Effective mass along ∇x from the ground state's density, in an oblique lattice with plane group p2

In the infinite continuum, H = −∇² + (∇²√ρ)/√ρ has ground state √ρ, where

ρ = 1 − 0.15 C₁ + 0.5 C₂
C₁ = cos x
C₂ = cos y

The coordinates are the phases of the reciprocal basis vectors, in which ∇² = ∂x² + 0.5∂x∂y + 1.25∂y². For small k along ∇x the lowest band is φ|k|². Bound φ = m/m*, which is also a mean-field condensate's superfluid fraction at this density.

Bounds are rounded outwards (lower ones down, upper ones up). Percentages come from the printed numbers.

For periodic u, the state √ρ exp(iκ(x + u)) has energy κ²J, where J = ⟨ρ|∇(x + u)|²⟩ is a mean over the cell. The best u is exact to order κ², so φ = min J. Term by term, 0.35 ≤ ρ ≤ 1.65, so φ ≥ 0.35. By Cauchy–Schwarz, any conserved current also gives a lower bound. A uniform one gives φ ≥ 1/⟨1/ρ⟩ ≥ 0.84. At fixed x, ρ averages to 1 − 0.15 cos x, so the best u(x) gives the harmonic mean of that, φ ≤ 0.989.

Any u has a residual r = ∇·ρ∇(x + u), and correcting it would lower J by exactly ⟨r (−∇·ρ∇)⁻¹ r⟩. Replacing ρ there by its extremes puts the minimum between J − R/0.35 and J − R/1.65, where R = ⟨r (−∇²)⁻¹ r⟩. These six waves are needed, with −∇²f = tf:

wave | t | mean square
f₁ = sin x | 1 | 1/2
f₂ = sin y | 1.25 | 1/2
f₃ = sin(x − y) | 1.75 | 1/2
f₄ = sin(x + y) | 2.75 | 1/2
f₅ = sin 2x | 4 | 1/2
f₆ = sin 2y | 5 | 1/2

∇x·∇C₁ = −f₁ and ∇x·∇C₂ = −0.25 f₂. So u = 0 has r = 0.15 f₁ − 0.125 f₂ and R = 0.15²×(1/2)/1 + 0.125²×(1/2)/1.25 ≈ 0.01750, giving 0.950 ≤ φ ≤ 0.990. Next vary u in f₁ and f₂.

−∇·(C₁∇f₁) = f₅
−∇·(C₂∇f₁) = (3/8) f₃ + (5/8) f₄
−∇·(C₁∇f₂) = −(1/2) f₃ + (3/4) f₄
−∇·(C₂∇f₂) = (5/4) f₆

With coefficients c₁ and c₂, J = 1 − 0.15 c₁ + 0.125 c₂ + 0.5 c₁² + 0.625 c₂². Near its minimum, u = 0.15 f₁ − 0.1 f₂ has J ≈ 0.98250 and
r = −0.020625 f₃ − 0.058125 f₄ + 0.0225 f₅ + 0.0625 f₆.
Then R ≈ 0.00119 (52% from f₄, 33% from f₆, 10% from f₃ and the rest from f₅), so 0.9791 ≤ φ ≤ 0.9818. The best u has the symmetry of ∇x·∇ρ, and all such waves up to a cutoff give:

symmetrized waves in u | J ≤ | φ ≥ | φ ≤ | width/(1 − φ) | time
2 with t ≤ 1.25 | 0.9826 | 0.9791 | 0.9818 | 14% | 0.6 ms
5 with t ≤ 4 | 0.9817 | 0.9803 | 0.9814 | 5.8% | 0.9 ms
11 with t ≤ 7 | 0.981128 | 0.981018 | 0.981105 | 0.46% | 9 ms
25 with t ≤ 17 | 0.9810839 | 0.9810743 | 0.9810819 | 0.040% | 1 ms
56 with t ≤ 38.25 | 0.98107966 | 0.98107957 | 0.98107965 | 0.00042% | 1 ms

So 1.01928523 ≤ m*/m ≤ 1.01928532. Second order in ρ − 1 gives 1 − 0.01750, which is provably too high, by about 7.5% of 1 − φ. Along ∇y, φ lies in [0.8640, 0.8641], so that direction is heavier.

Changing the modulation gives:

ρ | second order | certified φ
1 − 0.075 C₁ + 0.25 C₂ | 0.9956 | [0.9955, 0.9956]
1 + 0.5 C₂ | 0.9938 | [0.9933, 0.9934]
1 − 0.15 C₁ | 0.9888 | [0.9886, 0.9887]